Onsager's lower bound for Mc²⁹⁺

The moscovium ion Mc²⁹⁺ has 86 electrons and a fixed nucleus, with H = Σᵢ(−½∇ᵢ² − 115/rᵢ) + W (continuum, nonrelativistic, atomic units), where W sums 1/rᵢⱼ over 3655 pairs. Bound its lowest energy E by replacing W with a one-electron potential.

Bounds are rounded outwards (lower ones down, upper ones up). Gaps and percentages come from the printed numbers.

The Hartree–Fock determinant [Xe] 4f¹⁴ 5d¹⁰ 5f⁸ ⁷F gives E ≤ −43250. Its repulsion, 13519, is a spherical Hartree energy of 14110 less X = 591 for exchange and self-interaction. Dropping W leaves hydrogenic shells with 2, 8, 18, 32 and 26 electrons, so E ≥ −115²(2/2 + 8/8 + 18/18 + 32/32 + 26/50) = −59777.

Smear each electron into a unit cloud ∝ exp(−|x − xᵢ|²/s²). By Newton's theorem two clouds repel by at most 1/rᵢⱼ, and the 86 clouds minus any screening charge σ have positive Coulomb energy, a square that we drop. If σ is a sum of Gaussians with charges q and radii a,

W ≥ Σᵢu(rᵢ) − D,  u(r) = Σq erf(r/√(a² + s²))/r − 1/(√(2π)s),  D = ΣΣqq′/√(π(a² + a′²)).

The electrons are now independent, so E is at least the sum of the 86 lowest levels of −½∇² − 115/r + u, less D. One Gaussian, with q = 70.3, a = 0.16 and s = 0.042, makes u = 70.3 erf(r/√0.027364)/r − 1/(0.042√(2π)) and D = 70.3²/(0.16√(2π)) ≤ 12322.56. Sturm counts bound the levels from below, per electron: 1s² −6143.79, 2s² −1200.83, 2p⁶ −1195.89, 3s² −342.85, 3p⁶ −334.31, 3d¹⁰ −315.98, 4s² −131.33, 4p⁶ −124.79, 4d¹⁰ −110.61, 4f¹⁴ −85.73, 5s² −75.22, 5p⁶ −72.24, 5d¹⁰ −66.19, 5f⁸ −56.86, so E ≥ −32734.32 − 12322.56 ≥ −45057.

Mean radii run from 0.013 to 0.57, so let each electron take, at each r, the allowed s that makes u largest. Each row refits the parameters (the first four rows start from the later ones), and its gap is measured from −43250.

Gaussians in σ | total charge | allowed widths | E ≥ | gap | gap/X | seconds
1 | 70.3 | 0.042 | −45057 | 1807 | 3.06 | 0.4
5 | 86.05 | 0.034 | −44398 | 1148 | 1.94 | 0.4
4 | 86.2 | 0.02, 0.066 | −44020 | 770 | 1.30 | 0.5
5 | 85.8 | 0.016, 0.037, 0.093 | −43922 | 672 | 1.14 | 0.5
1 | 68.7 | all | −44744 | 1494 | 2.53 | 0.3
2 | 80.4 | all | −43933 | 683 | 1.16 | 0.4
3 | 84.9 | all | −43837 | 587 | 0.993 | 1
4 | 85.6 | all | −43823 | 573 | 0.970 | 1
5 | 85.9 | all | −43822 | 572 | 0.968 | 2

Of the first row's gap, more Gaussians alone remove 36%, free widths alone 17%, and both 68%.

With the single width 0.034, (q, a) = (0.75, 0.033), (3.9, 0.041), (12.7, 0.072), (31.6, 0.17), (37.1, 0.43) gives D ≤ 13475.43 and, per electron, the lower bounds 1s² −6046.36, 2s² −1139.96, 2p⁶ −1125.58, 3s² −332.48, 3p⁶ −320.50, 3d¹⁰ −293.56, 4s² −120.26, 4p⁶ −113.74, 4d¹⁰ −100.15, 4f¹⁴ −79.99, 5s² −56.57, 5p⁶ −53.55, 5d¹⁰ −47.63, 5f⁸ −39.65, so E ≥ −30921.94 − 13475.43 ≥ −44398.

The last row's (q, a) = (1.5, 0.012), (4.8, 0.032), (13.1, 0.076), (31.6, 0.18), (34.9, 0.44) gives D ≤ 13925.70 (the unrounded sum of self-energies near 74.8, 287, 901, 2213, 1104 and cross terms near 238, 288, 296, 134, 860, 936, 428, 2391, 1155, 2618). At a few radii, with one term for each Gaussian and the smeared electron's self-energy last, adding the terms as rounded:

r | best s | u(r) | screened charge 115 − ru
0.01 | 0.0094 | 97 + 158 + 192 + 198 + 89 − 42 = 692 | 108.1
0.02 | 0.012 | 68 + 142 + 188 + 197 + 89 − 33 = 651 | 102.0
0.05 | 0.021 | 29.9 + 89.8 + 165.1 + 191.9 + 89.0 − 19.0 = 546.7 | 87.7
0.1 | 0.033 | 15.0 + 47.9 + 119.5 + 177.1 + 87.7 − 12.1 = 435.1 | 71.5
0.2 | 0.056 | 7.5 + 24.0 + 65.3 + 136.9 + 83.1 − 7.1 = 309.7 | 53.1
0.5 | 0.14 | 3.00 + 9.60 + 26.20 + 63.08 + 61.03 − 2.85 = 160.06 | 35.0
1 | 0.34 | 1.50 + 4.80 + 13.10 + 31.59 + 34.52 − 1.17 = 84.34 | 30.7

Its lowest levels, beside those of the bare nucleus:

subshell | electrons | −115²/2n² | level ≥ | running sum
1s | 2 | −6613 | −5934.81 | −11869.62
2s | 2 | −1653 | −1108.48 | −14086.58
2p | 6 | −1653 | −1083.29 | −20586.32
3s | 2 | −735 | −325.23 | −21236.78
3p | 6 | −735 | −311.82 | −23107.70
3d | 10 | −735 | −286.12 | −25968.90
4s | 2 | −413 | −114.53 | −26197.96
4p | 6 | −413 | −107.74 | −26844.40
4d | 10 | −413 | −94.78 | −27792.20
4f | 14 | −413 | −76.46 | −28862.64
5s | 2 | −265 | −49.11 | −28960.86
5p | 6 | −265 | −45.96 | −29236.62
5d | 10 | −265 | −40.09 | −29637.52
5f | 8 | −265 | −32.28 | −29895.76

So E ≥ −29895.76 − 13925.70 ≥ −43822, and the gap of 572 is 1.3% of the upper bound's size and 4.2% of the repulsion. Deleting each Gaussian in turn, without refitting, costs 72, 348, 1205, 2798 and 1208.

Evaluating each step in the determinant splits the gap (uncertified):

source | first row | last row
smearing | 736 | 249
square: clouds about their spherical mean | 442 | 318
square: that mean minus σ | 555 | 1
the rest: orbital relaxation, mesh and rounding | 74 | 4

The hole energy, u minus the potential of σ, stands in for exchange. Per electron:

orbital | ⟨r⟩ | s there | exchange | hole energy | ratio
1s | 0.013 | 0.010 | −40.8 | −62.3 | 1.5
2s | 0.054 | 0.022 | −17.4 | −30.1 | 1.7
2p | 0.046 | 0.020 | −17.4 | −33.3 | 1.9
3s | 0.13 | 0.040 | −9.27 | −16.7 | 1.8
3p | 0.13 | 0.040 | −9.15 | −17.6 | 1.9
3d | 0.11 | 0.035 | −9.05 | −18.6 | 2.1
4s | 0.27 | 0.073 | −5.12 | −9.40 | 1.8
4p | 0.27 | 0.073 | −4.97 | −9.63 | 1.9
4d | 0.26 | 0.070 | −4.74 | −9.82 | 2.1
4f | 0.24 | 0.065 | −4.39 | −10.0 | 2.3
5s | 0.52 | 0.15 | −2.66 | −5.02 | 1.9
5p | 0.52 | 0.15 | −2.51 | −4.99 | 2.0
5d | 0.54 | 0.15 | −2.19 | −4.83 | 2.2
5f | 0.57 | 0.16 | −1.92 | −4.50 | 2.3

Summed over the determinant's electrons, hole energies overshoot exchange by 43, 121, 161, 166 and 67 in shells n = 1, 2, 3, 4 and 5. The gap is 19 times the 5f orbital's binding energy, 30.9, far too coarse for ionization energies.